Is there a complete gap above band 1 of a square lattice with plane group p4mm?

An atom in the infinite continuum has H = −∇² + V with

V = −5 cos x cos y + 2 (cos 2x + cos 2y) − 2.5 (cos 2x cos y + cos x cos 2y).

Lengths are in units of a/2π and energies of (2πħ/a)²/2m, for a square of side a. Reciprocal vectors G = (h, j) have integer entries, and |G|² = h² + j². Bound Δ = min E₂(k) − max E₁(k), over the whole Brillouin zone of the primitive cell.

Bounds are rounded outwards (lower ones down, upper ones up), and squared distances are rounded up. Percentages and bounds on Δ come from the printed numbers, unless marked “before rounding” or “by slope”.

Term by term V ≥ −(5×1 + 2×2 + 2.5×2) = −14, and subdividing the cell proves V ≥ v = −6.01. Treated as separate oscillators (uncertified), the wells give Δ ≈ 1.1.

well at (in units of π) | per primitive cell | V | curvatures κ | quanta √(2κ) | lowest level
(0, 0) | 1 | −6.00 | 9.50, 9.50 | 4.36, 4.36 | −1.64
(0.60, 0.60) | 4 | −4.97 | 8.79, 11.3 | 4.19, 4.75 | −0.50

Symmetry and time reversal leave 1/8 of the zone, a triangle with corners Γ = (0, 0), X = (1/2, 0) and M = (1/2, 1/2), where |k|² ≤ 1/2. Plane waves up to a cutoff give upper bounds. On the rest H(k) ≥ d(G) = (|G| − |k|max)² − 6.01. If every d exceeds −1.4, subtracting Σ V|G⟩⟨G|V/(d + 1.4) over them (Schur) gives a lower matrix, whose levels below −1.4 are lower bounds at every k. Where a coarse search puts the edges, the two matrices give:

G² up to | waves | least d | E₁ at M | E₂ at X
2 | 9 | (√4 − 0.707)² − 6.01 ≈ −4.3 | ≤ −1.291, no lower bound | ≤ −0.703, no lower bound
5 | 21 | (√8 − 0.707)² − 6.01 ≈ −1.5 | ≤ −2.000, no lower bound | ≤ −1.345, no lower bound
13 | 45 | (√16 − 0.707)² − 6.01 ≈ 4.8 | [−2.307, −2.263] | [−1.635, −1.588]
29 | 97 | (√32 − 0.707)² − 6.01 ≈ 18.5 | [−2.28404, −2.28363] | [−1.60663, −1.60641]
53 | 177 | (√58 − 0.707)² − 6.01 ≈ 41.7 | [−2.283942, −2.283941] | [−1.606555, −1.606553]

With 177 waves, the symmetry points and corners show that Δ ≤ −1.606 + 2.284 = 0.678:

k | levels for V = 0 | E₁ | E₂
Γ | 0, 1 (×4) | [−2.305, −2.304] | [−1.514, −1.513]
X | 1/4 (×2) | [−2.292, −2.291] | [−1.607, −1.606]
M | 1/2 (×4) | [−2.284, −2.283] | [−1.581, −1.580]

In between, use that H(k) − |k|² is affine in k. Cut the domain into six cells and freeze the lowest state of each centre. Its energy is at least E₁ and convex in k, so the corners prove E₁ ≤ −2.256:

corners | top Ritz value there
Γ, (1/4, 0), (1/4, 1/4) | −2.273, −2.285, −2.259
(1/4, 0), (3/8, 1/8), (1/4, 1/4) | −2.281, −2.284, −2.276
(1/4, 0), X, (3/8, 1/8) | −2.279, −2.272, −2.285
(1/4, 1/4), X, (1/2, 1/4) | −2.256, −2.257, −2.272
(1/4, 1/4), (1/2, 1/4), (3/8, 3/8) | −2.274, −2.269, −2.279
(3/8, 3/8), (1/2, 1/4), M | −2.278, −2.269, −2.265

For E₂, cut the domain afresh, and in each cell add to the lower matrix a large multiple of the projector on the centre's lowest state. That has rank one, so the least eigenvalue μ is still at most E₂. For any point c, μ − |k − c|² is concave in k, so its least value at the corners bounds the whole cell. With rounded entries this gives E₂ ≥ −1.618:

corners | μ there | c | squared distance to c | least difference
Γ, (1/4, 0), (1/4, 1/4) | −1.514, −1.566, −1.584 | (0.23, 0.16) | 0.079, 0.026, 0.009 | −1.593
(1/4, 0), (3/8, 1/8), (1/4, 1/4) | −1.566, −1.596, −1.580 | (0.34, 0.15) | 0.031, 0.002, 0.019 | −1.599
(1/4, 0), X, (3/8, 1/8) | −1.569, −1.613, −1.594 | (0.46, 0.01) | 0.045, 0.002, 0.021 | −1.615
(1/4, 1/4), (3/8, 1/8), (1/2, 1/4) | −1.581, −1.594, −1.598 | (0.41, 0.23) | 0.026, 0.013, 0.009 | −1.607
(1/4, 1/4), (1/2, 1/4), M | −1.585, −1.596, −1.582 | (0.4, 0.35) | 0.033, 0.020, 0.033 | −1.618
(3/8, 1/8), X, (1/2, 1/4) | −1.596, −1.608, −1.595 | (0.5, 0.1) | 0.017, 0.010, 0.023 | −1.618

Conversely, E₁ ≥ −2.283942 at M and E₂ ≤ −1.606553 at X, so Δ ≤ 0.677389. The slack is the distance to that, as a share of its size. Now bisect the worst cell repeatedly, each half keeping its parent's bound if that is better. Here the corner values and distances aren't rounded. For comparison, the last column uses only that √(E + 6.01) has slope at most 1 in k, with at least as many cells.

cells | max E₁ ≤ | min E₂ ≥ | Δ ≥ | slack | time | Δ ≥, by slope
1 + 1 | −2.140 | −1.688 | 0.452 | 33% | 20 ms | −2.299
6 + 6 | −2.256 | −1.618 | 0.638 | 5.8% | 0.2 s | −0.795
24 + 24 | −2.2804 | −1.6066 | 0.6738 | 0.53% | 0.7 s | −0.046
100 + 24 | −2.283936 | −1.606581 | 0.677355 | 0.0050% | 1.2 s | 0.333

So 0.677355 ≤ Δ ≤ 0.677389, and the gap is complete. Before rounding, the cutoff's uncertainty in the two levels behind the upper bound makes up 1.9% of this interval. Discarding the cells whose bounds rule them out puts the maximum within 0.2 of M and the minimum within 0.016 of X, up to symmetry, so the gap is indirect. The oscillator estimate is about 1.6 times the gap.

The same proof at other depths gives:

V scaled by | max E₁ | min E₂ | Δ
0.25 | [0.053, 0.054] | [0.024, 0.026] | [−0.030, −0.027]
0.5 | [−0.598, −0.597] | [−0.422, −0.421] | [0.175, 0.177]
0.75 | [−1.391, −1.389] | [−0.977, −0.976] | [0.412, 0.415]
1 | [−2.283942, −2.283936] | [−1.606581, −1.606553] | [0.677355, 0.677389]

The gap opens between 0.25 and 0.5 times this depth.